Closing an energy window from both sides: the valence electrons of AlC⁺ at 2.15 Å

AlC⁺, with its nuclei 2.15 Å apart along z. We keep 6 electrons in 8 delocalized ROHF/cc-pVTZ orbitals of the triplet, named by their main parts, and freeze the other 12. Filled in the mean field: 1 = s(C), 2 = s(Al). Half filled: 3 = px(C), 4 = py(C). Empty: 5 = pz(Al) − pz(C), 6 = px(Al), 7 = py(Al), 8 = pz(Al) + pz(C).

H = Σ h_pq E_pq + ½ Σ (pq|rs)(E_pq E_rs − δ_qr E_ps), where E_pq = a_p†a_q + b_p†b_q, and a and b annihilate up and down electrons. Our bounds are for this finite model, defined by these rounded integrals, with h_pq = h_qp, (pq|rs) = (qp|rs) = (rs|pq) and all others zero. Repulsion integrals under 15 were replaced by their mean field. All energies are in millihartree.
h11 = −3017, h22 = −2054, h33 = −2635, h44 = −2635, h55 = −2176, h66 = −1642, h77 = −1642, h88 = −2074, h12 = 146, h15 = −52, h18 = 228, h25 = −384, h28 = −19, h36 = 170, h47 = 170, h58 = 487
(11|11) = 544, (11|22) = 291, (11|33) = 526, (11|44) = 526, (11|55) = 385, (11|66) = 245, (11|77) = 245, (11|88) = 426, (22|22) = 337, (22|33) = 274, (22|44) = 274, (22|55) = 301, (22|66) = 303, (22|77) = 303, (22|88) = 297, (33|33) = 558, (33|44) = 503, (33|55) = 367, (33|66) = 235, (33|77) = 226, (33|88) = 400, (44|44) = 558, (44|55) = 367, (44|66) = 226, (44|77) = 235, (44|88) = 400, (55|55) = 349, (55|66) = 254, (55|77) = 254, (55|88) = 344, (66|66) = 307, (66|77) = 274, (66|88) = 259, (77|77) = 307, (77|88) = 259, (88|88) = 380
(12|12) = 43, (13|13) = 103, (14|14) = 103, (15|15) = 66, (18|18) = 63, (25|25) = 77, (26|26) = 59, (27|27) = 59, (28|28) = 34, (34|34) = 27, (35|35) = 19, (36|36) = 24, (38|38) = 19, (45|45) = 19, (47|47) = 24, (48|48) = 19, (58|58) = 95, (67|67) = 17, (68|68) = 15, (78|78) = 15
(11|12) = −55, (11|15) = 17, (11|18) = −82, (11|25) = 105, (11|36) = −62, (11|47) = −62, (11|58) = −132, (22|12) = 23, (22|28) = 19, (33|12) = −70, (33|18) = −70, (33|25) = 105, (33|36) = −75, (33|47) = −64, (33|58) = −130, (44|12) = −70, (44|18) = −70, (44|25) = 105, (44|36) = −64, (44|47) = −75, (44|58) = −130, (55|12) = −25, (55|18) = −24, (55|25) = 41, (55|36) = −29, (55|47) = −29, (55|58) = −61, (66|12) = 30, (66|15) = 21, (66|25) = −22, (66|28) = 26, (66|36) = 16, (66|58) = 22, (77|12) = 30, (77|15) = 21, (77|25) = −22, (77|28) = 26, (77|47) = 16, (77|58) = 22, (88|12) = −18, (88|15) = 24, (88|18) = −60, (88|25) = 52, (88|36) = −32, (88|47) = −32, (88|58) = −76
(12|15) = 37, (12|25) = −35, (12|28) = 23, (12|36) = 27, (12|47) = 27, (12|58) = 50, (13|16) = −16, (13|23) = −25, (13|26) = 25, (13|38) = −17, (13|68) = 15, (14|17) = −16, (14|24) = −25, (14|27) = 25, (14|48) = −17, (14|78) = 15, (15|18) = −36, (15|28) = 30, (15|36) = 15, (15|47) = 15, (15|58) = 21, (18|36) = 16, (18|47) = 16, (18|58) = 27, (25|36) = −25, (25|47) = −25, (25|58) = −70, (26|68) = 16, (27|78) = 16, (36|47) = 20, (36|58) = 37, (47|58) = 37

We want a narrow window on the energy E of the lowest triplet. Is the lower bound or the trial state more at fault? The variational 2-RDM (two-electron reduced density matrix) lower bound, or bootstrap, is a semidefinite program. Its unknowns are the one- and two-body moments (expectation values), and it minimizes ⟨H⟩ under conditions that the true state meets. The moments that it finds, the minimizer, need not be those of any state. They can be taken real, and averaged over spin rotations and the changes of orbitals' signs that leave H unchanged. For an open shell, averaging over rotations makes the program smaller but the bound weaker. We start with the sum rules ⟨N⟩ = 6, ⟨E_pq N⟩ = 6⟨E_pq⟩ and ⟨S²⟩ = 2, and with ⟨O†O⟩ ≥ 0 for every O that removes two electrons (the P condition), adds two (Q) or moves one (G). At each step we try further conditions, going on to larger ones, up to a limit, if none gains much. We shortlist them by their results, and from that list keep the cheapest that gains at least nine tenths as much as the best. We then try some larger trial states, and take the smallest that would gain more than that condition did. As if full CI were out of reach, we allow at most 1285 coefficients.

For orbital 1, say, α1 = a1†a1, β1 = b1†b1, α1′ = 1 − α1, n1 = E11, m1 = 2 − n1, q1 = n1 − 1, S1 is its spin, and z1, s1 and d1 project on zero, single and double occupation. A configuration lists the number of electrons in each orbital. The upper bound comes from a cheap configuration-interaction (CI) trial state, here CI in the configurations 22110000, 20112000, 20110200, 20110020, 02112000, 11111001, 21011100 and 21101010, at −10020.702. Its main configurations, with their weights rounded down, are 22110000 93.8%, 20112000 2.4%, 20110200 1.0%, 20110020 1.0%, 11111001 0.58%, 21011100 0.35%. We start from the minimizer's likeliest configuration, and add others, now and later, in order of their gains in perturbation theory. Numbers are computed in floating point unless they are called proved. Proved bounds are rounded outwards. Unproved energies and gains can be off by 1 in their last digit, as we round them so that they add up. Working uses the printed numbers, an expectation value given without working uses the unrounded moments, and a 0 may be a small number rounded.

Step 1. P, Q and G give −10088.905, which leaves a gap of 68.203. We show a few of the moments, rounded, in units of 10⁻⁴. We mostly pick ones that differ a lot from the trial state's, or that a test below depends on.
moment | meaning | trial state | minimizer
n5 | electrons in orbital 5 | 682 | 5216
q3 | excess electrons in px(C) | −35 | −1977
q4 | excess electrons in py(C) | −35 | −1977
s3 | px(C) singly occupied | 9965 | 7894
z1 | s(C) empty | 32 | 532
E85 | an electron from orbital 5 to orbital 8 | 0 | −1270
E31E23 | electrons from s(C) to px(C) and from px(C) to s(Al) | 0 | 579
Against the trial state, the minimizer changes the terms of H that move no electrons by +117.15. Among the others, it saves most on moving an electron from orbital 5 to orbital 8 (−28.08), then an electron from s(Al) to orbital 5 (−20.54), then an electron from s(Al) to orbital 8 (−20.53).

Erdahl's T1 condition is ⟨O†O + OO†⟩ ≥ 0 for any sum O of products of three annihilators. The three-body terms cancel. T2 is like T1, but for products of a creator followed by two annihilators. The negative eigenvalues of the whole T1 matrix, over spin orbitals, add up to −8857 in those units, with most weight on products of the orbitals 255 (7%), 135 (5%), 145 (5%) and 235 (5%). Those of T2 add up to −38621, led by 2†23 (3%), 2†24 (3%), 2†25 (2%) and 1†13 (2%).

To find the numbered tests, we scan thousands of simple inequalities at the minimizer, and pick a few that it breaks, favouring short ones with a large estimated gain.

(1) X = α3 + β3 + α4 + β4 − α1′ − 1 takes integer values, so X(X − 1) ≥ 0.
⟨½X(X − 1)⟩ = ⟨1 + 2 α1′ − α3 − β3 − α4 − β4 − α1′α3 − α1′β3 − α1′α4 − α1′β4 + α3β3 + α3α4 + β3α4 + α3β4 + β3β4 + α4β4⟩ = 10000 + 2(593) − 4011 − 4011 − 4011 − 4011 − 344 − 398 − 344 − 398 + 64 + 1897 + 949 + 949 + 1897 + 64 = −522, which is impossible. The trial state gives 0.

(2) This tests the amplitude for moving an electron from s(C) to s(Al) with the T2 operators u = b1†a1b3, v = b1†a1b6 and w = a2†a1a3, writing (u,v) for ⟨u†v + vu†⟩.
(u,u) = ⟨α1β1′β3 + α1′β1β3′⟩ = ⟨α1′ − α1′β1′ − α1′β3 + β1′β3⟩ = 593 − 532 − 398 + 344 = 7
(v,v) = ⟨α1β1′β6 + α1′β1β6′⟩ = ⟨α1′ − α1′β1′ − α1′β6 + β1′β6⟩ = 593 − 532 − 97 + 110 = 74
(w,w) = ⟨α1α2′α3 + α1′α2α3′⟩ = ⟨α1′ − α1′α2′ − α1′α3 + α2′α3⟩ = 593 − 346 − 344 + 639 = 542
(u,v) = ⟨−b6†b3α1′ + b6†b3β1′⟩ = −(−74) + (−25) = 49
(u,w) = ⟨a2†b3†b1a3⟩ = 253
(v,w) = ⟨a2†b6†b1a3⟩ = 16
For O = 3u − v − w, (O,O) = 9(7) + 74 + 542 − 6(49) − 6(253) + 2(16) = −1101, which is impossible. The trial state gives 539. Mixing in 1101/1640 ≈ 67% of the trial state would repair it, so alone it can close at most that much of the gap.

T2′ extends T2 by letting each of its two squares add its own single annihilators, on any of the same orbitals, to O. Braces limit O to some orbitals. Three sets in braces give the orbitals for each of O's three factors. Doublet or quartet limits O to that spin.
A condition's cost is its number of Lagrange multipliers: one for an equation or inequality, and r(r + 1)/2 for each spin block with r rows, which makes 6304 for P, Q and G. Its least eigenvalue is that of its matrix at the current minimizer, in the moments' units, with a row for each distinct product of operators. Its gain is the rise in the bound when we add it and solve again.
To search for good orbitals for a type of condition, we estimate the gains of many choices, solve with up to three of the most promising, and list the best. Other candidates may just take the orbitals of a numbered test. In all we solve with 11 conditions, and list 8.
condition | cost | least eigenvalue | gain
(2) alone | 1 | – | 0.976
(1) alone | 1 | – | 0.629
(2) with any coefficients | 6 | −103 | 1.009
T2 on {1,4} | 39 | −49 | 0.047
T2′ on {1,4} | 81 | −49 | 0.048
(1) for every choice of orbitals | 168 | – | 0.629
quartet T2 on {1,2,5,8} | 300 | −242 | 5.009
T2 on {1,2,8}†{1}{3,4,6,7} | 378 | −232 | 4.460
We keep quartet T2 on {1,2,5,8}, and the gap falls to 63.194.

We can also lower the upper bound. The trial state has 20 coefficients, one for each spin-adapted configuration, and we try some with more.
trial state | coefficients | fall in energy
the same CI with 02111001, 02110002, 11210100 and 11120010 added | 30 | 9.483
the same CI with 02111001, 02110002, 11210100, 11120010, 12110001, 11112000, 22010100 and 22100010 added | 38 | 13.545
multireference CISD (up to two electrons moved from 22110000 or 20112000) | 485 | 20.335
CI with at most four singly occupied orbitals | 1260 | 16.481
We move to the same CI with 02111001, 02110002, 11210100 and 11120010 added, at −10030.185, and the gap falls to 53.711.

Step 2. The unit is now 10⁻³.
moment | meaning | trial state | minimizer
n5 | electrons in orbital 5 | 71 | 483
s3 | px(C) singly occupied | 994 | 814
z2 | s(Al) empty | 43 | 82
m2n5 | holes in s(Al) times electrons in orbital 5 | 106 | 315
E85 | an electron from orbital 5 to orbital 8 | −9 | −124

The negative eigenvalues of T1 add up to −671, led by 255 (7%), 135 (6%), 145 (6%) and 235 (6%). Those of T2 add up to −2817, led by 1†13 (3%), 1†14 (3%), 2†23 (3%) and 2†24 (3%).

(3) The spin of s(Al) can't pair fully with px(C) and py(C) at once. They have spin j ≤ 1, and its product with a spin ½ is at least −(j + 1)/2. So S2·(S3 + S4) ≥ −s2.
⟨s2 + S2·S3 + S2·S4⟩ = 79 + (−59) + (−59) = −39, which is impossible. The trial state gives 16.4. So alone it can close at most 39/55.4 ≈ 70% of the gap.

(4) X = α5 + β5 + α6 + β7 − α2′ takes integer values, so X(X − 1) ≥ 0.
⟨½X(X − 1)⟩ = ⟨α2′ − α2′α5 − α2′β5 − α2′α6 − α2′β7 + α5β5 + α5α6 + β5α6 + α5β7 + β5β7 + α6β7⟩ = 121 − 86 − 72 − 28 − 28 + 34 + 8 + 11 + 11 + 8 + 2 = −19, which is impossible. The trial state gives 6.9. So alone it can close at most 19/25.9 ≈ 73% of the gap.

We can ask that a few orbitals have a positive reduced density matrix, with only the electron numbers and spins that the other orbitals can complete. Its higher moments are new unknowns, shared with any other condition on those orbitals. A density matrix has a row for each allowed state. Higher moments are chosen to make the least eigenvalue as large as possible, even where kept conditions share them.
We solve with 12 conditions, and list 9.
condition | cost | least eigenvalue | gain
(3) alone | 1 | – | 0.223
(4) alone | 1 | – | 0.253
density matrix of {2,3,4} | 104 | −1.4 | 0.718
quartet T2 on {1,2,5}†{3,4}{1,2,4,5} | 231 | −20 | 0.798
density matrices of {1,2,3}, {1,2,4} and {1,5,8} | 312 | −2.1 | 3.881
T2 on {1,2,8}†{1}{3,4,6,7} | 378 | −18 | 3.075
T2′ on {1,2,4} | 606 | −20 | 0.984
density matrix of {2,5,6,7} | 879 | −0.41 | 1.122
T1 on {1,2}{4,5,8}{3,5,6,8} | 991 | −21 | 2.527
We keep the density matrices of {1,2,3}, {1,2,4} and {1,5,8}, and the gap falls to 49.830.

trial state | coefficients | fall in energy
CI with a fixed number of electrons in each group of orbitals (2 in {1,8}, 2 in {2,5}, 2 in {3,4}, 0 in {6}, 0 in {7}) | 39 | −22.390
CISD (up to two electrons moved from 22110000) | 298 | 9.164
multireference CISD (up to two electrons moved from 22110000 or 20112000) | 485 | 10.852
CI with at most four singly occupied orbitals | 1260 | 6.998
We move to CISD (up to two electrons moved from 22110000), at −10039.349, and the gap falls to 40.666.

Step 3. The unit is now 10⁻⁴.
moment | meaning | trial state | minimizer
n5 | electrons in orbital 5 | 1024 | 4852
q3 | excess electrons in px(C) | −132 | −1825
s3 | px(C) singly occupied | 9819 | 7889
S3·S5 | spin correlation of px(C) and orbital 5 | −2 | 883
E85 | an electron from orbital 5 to orbital 8 | −181 | −1196
Against the trial state, the minimizer changes the terms of H that move no electrons by +78.48. Among the others, it saves most on moving an electron from orbital 5 to orbital 8 (−23.42), then an electron from s(Al) to orbital 8 (−13.74), then an electron from s(C) to orbital 8 (−10.55).

The negative eigenvalues of T1 add up to −5322, led by 255 (9%), 235 (7%), 245 (7%) and 135 (6%). Those of T2 add up to −24013, led by 1†18 (2%), 1†13 (2%), 1†14 (2%) and 1†12 (2%).

(5) X = −q3 − q4, or 2 less the electrons in px(C) and py(C), takes integer values, so X² ≥ X.
⟨X⟩ = ⟨−q3 − q4⟩ = −(−1825) − (−1825) = 3650
⟨X²⟩ = ⟨2 − s3 − s4 + 2 q3q4⟩ = 20000 − 7889 − 7889 + 2(−692) = 2838
⟨½X(X − 1)⟩ = ½(2838) − ½(3650) = −406, which is impossible. The trial state gives 55.

(6) While orbital 5 holds one electron, the other orbitals have spin ½ or 3/2, to make 1 in all. Then S5·S = ½(S² + S5² − (S − S5)²) is 1 or −½. So S5·S ≤ s5.
⟨S5·S⟩ = ⟨¾ s5 + S1·S5 + S2·S5 + S3·S5 + S4·S5 + S5·S6 + S5·S7 + S5·S8⟩ = ¾(4130) + (−2) + (−156) + 883 + 883 + (−38) + (−38) + (−41) = 4588.5
⟨s5 − S5·S⟩ = 4130 − 4588.5 = −458.5, which is impossible. The trial state gives 330. So alone it can close at most 458.5/788.5 ≈ 58% of the gap.

We solve with 19 conditions, and list 9. From a long list like this one we also drop some at random, but never the best of all.
condition | cost | least eigenvalue | gain
(6) alone | 1 | – | 0.621
(5) alone | 1 | – | 0.466
(6) for every choice of orbitals | 8 | – | 0.621
density matrix of {3,4} | 15 | −51 | 0.466
T2 on {1,2,8}†{1}{3,4,6,7} | 378 | −93 | 0.948
density matrix of {1,2,5,8} | 879 | −6.2 | 8.264
T1 on {1,5}{1,3,4}{1,4,6,7,8} | 1271 | −136 | 1.804
T2 on {1,2,5,8} | 2380 | −197 | 2.669
T1 on {1,2,4,5,7,8} | 2695 | −316 | 3.005
We keep the density matrix of {1,2,5,8}, and the gap falls to 32.402.

trial state | coefficients | fall in energy
the same CI with 00112002, 11012100 and 11102010 added | 305 | 0.718
CI with at most two singly occupied orbitals | 420 | −22.811
multireference CISD (up to two electrons moved from 22110000, 20112000 or 20110200) | 621 | 1.992
CISDT (up to three electrons moved from 22110000) | 894 | 2.208
The condition gained more, so the trial state stays.

Step 4. The unit is now 10⁻³.
moment | meaning | trial state | minimizer
n5 | electrons in orbital 5 | 102 | 340
s3 | px(C) singly occupied | 982 | 864
m2n5 | holes in s(Al) times electrons in orbital 5 | 152 | 325
S3·S5 | spin correlation of px(C) and orbital 5 | 0 | 59
E85 | an electron from orbital 5 to orbital 8 | −18 | −82

The negative eigenvalues of T1 add up to −308, led by 235 (12%), 245 (12%), 135 (6%) and 145 (6%). Those of T2 add up to −1689, led by 6†36 (2%), 7†47 (2%), 6†26 (2%) and 7†27 (2%).

(7) This tests the spins and occupations of s(Al), px(C) and orbital 5 with the T1 operators u = a2a3b5 and v = a2b3a5.
(u,u) = ⟨α2α3β5 + α2′α3′β5′⟩ = ⟨α2′ − α2′α3 − α2′β5 + α3β5⟩ = 113 − 47 − 74 + 40 = 32
(v,v) = ⟨α2β3α5 + α2′β3′α5′⟩ = ⟨α2′ − α2′β3 − α2′α5 + β3α5⟩ = 113 − 36 − 88 + 40 = 29
(u,v) = ⟨−a3†b5†b3a5⟩ = 39
For O = u − v, (O,O) = 32 + 29 − 2(39) = −17, which is impossible. The trial state gives 42. So alone it can close at most 17/59 ≈ 29% of the gap.

We solve with 18 conditions, and list 9.
condition | cost | least eigenvalue | gain
(7) alone | 1 | – | 0.053
(7) for every choice of orbitals | 168 | – | 0.329
T2 on {1,2,5,8}†{1,8}{4,7} | 664 | −9.5 | 0.540
density matrix of {1,2,4,7} | 879 | −0.26 | 2.311
density matrices of {1,2,4,7} and {3,4,6,7} | 1758 | −0.31 | 3.723
T1 on {1,2,4,5,7,8} | 2695 | −23 | 0.888
T1 on {1,2,3,4,5,6,7} | 6958 | −18 | 2.833
all of T1 | 15792 | −23 | 5.298
T2 on {1,2,5,6,7}†{1,2,3,4,5}{2,3,4,6,7} | 25675 | −11 | 2.111
We keep all of T1, and the gap falls to 27.104.

trial state | coefficients | fall in energy
the same CI with 00112002, 11012100 and 11102010 added | 305 | 0.718
multireference CISD (up to two electrons moved from 22110000 or 20112000) | 485 | 1.688
multireference CISD (up to two electrons moved from 22110000, 20112000 or 20110200) | 621 | 1.992
CISDT (up to three electrons moved from 22110000) | 894 | 2.208
The condition gained more, so the trial state stays.

Step 5.
moment | meaning | trial state | minimizer
n5 | electrons in orbital 5 | 102 | 340
s3 | px(C) singly occupied | 982 | 856
m2n5 | holes in s(Al) times electrons in orbital 5 | 152 | 261
m2n6 | holes in s(Al) times electrons in px(Al) | 48 | 103
E85 | an electron from orbital 5 to orbital 8 | −18 | −86
Against the trial state, the minimizer changes the terms of H that move no electrons by +56.80. Among the others, it saves most on moving an electron from orbital 5 to orbital 8 (−18.62), then an electron from s(Al) to orbital 8 (−6.69).

The whole T1 matrix has hardly any negative part. The negative eigenvalues of T2 add up to −955, led by 6†36 (3%), 7†47 (3%), 6†47 (2%) and 7†36 (2%).

(8) X = n5 + n6 + n7 − m2, the electrons in s(Al), orbital 5, px(Al) and py(Al) less 2, takes integer values, so X² ≥ X.
⟨X⟩ = ⟨n5 + n6 + n7 − m2⟩ = 340 + 66 + 66 − 213 = 259
⟨X²⟩ = ⟨m2 + n5 + n6 + n7 + 2 z2 + 2 d5 + 2 d6 + 2 d7 − 2 m2n5 − 2 m2n6 − 2 m2n7 + 2 n5n6 + 2 n5n7 + 2 n6n7⟩ = 213 + 340 + 66 + 66 + 2(80) + 2(52) + 2(19) + 2(19) − 2(261) − 2(103) − 2(103) + 2(32) + 2(32) + 2(7) = 233
⟨½X(X − 1)⟩ = ½(233) − ½(259) = −13, which is impossible. The trial state gives 6.4. So alone it can close at most 13/19.4 ≈ 67% of the gap.

condition | cost | least eigenvalue | gain
(8) alone | 1 | – | 0.103
density matrix of {2,5,6,7} | 879 | −0.07 | 0.475
density matrices of {1,2,4,7} and {3,4,6,7} | 1758 | −0.28 | 2.944
T2 on {1,2,5,7,8}†{2,4,7}{1,2,5,7,8} | 10345 | −11 | 1.563
quartet T2 | 25200 | −7.1 | 2.031
T2′ on {1,2,3,4,5,8} | 30201 | −14 | 3.471
We keep T2′ on {1,2,3,4,5,8}, and the gap falls to 23.633.

trial state | coefficients | fall in energy
the same CI with 00112002, 11012100 and 11102010 added | 305 | 0.718
multireference CISD (up to two electrons moved from 22110000 or 20112000) | 485 | 1.688
multireference CISD (up to two electrons moved from 22110000, 20112000 or 20110200) | 621 | 1.992
CISDT (up to three electrons moved from 22110000) | 894 | 2.208
The condition gained more, so the trial state stays.

We stop here, at our limit of five steps.

These five additions cost 47484. Leaving out each addition in turn would lose 0.000, 0.055, 0.960, 3.039 and 3.471. So quartet T2 on {1,2,5,8} could now be dropped. For comparison, with the last trial state, P, Q and G would leave 34.935 with all of T1 at a cost of 15792, or 10.864 with all of T2′ at a cost of 164856.

For the member of the multiplet with Sz = S, which S₊ annihilates, instead of the average over rotations, P, Q and G alone would cost 18200 and leave an energy gap of 24.542.

For the conditions that we kept, the Lagrange multipliers write H as a constant plus terms with nonnegative expectation values (a sum-of-squares certificate, too long to print). Rounding them and the trial state, checking in exact arithmetic and rounding the result outwards proves −10062.982 ≤ E ≤ −10039.349.
Evaluating the certificate in the trial state shows where the remaining gap is, rounded so as to add up: 2.332 in P, 0.959 in Q, 11.061 in G, 0.367 in the density matrices of {1,2,3}, {1,2,4} and {1,5,8}, 1.113 in the density matrix of {1,2,5,8}, 4.291 in all of T1 and 3.510 in T2′ on {1,2,3,4,5,8}. The other condition has under 0.001. Full CI, which is affordable here, gives −10042.635, so 3.286 of the gap is the trial state's own error.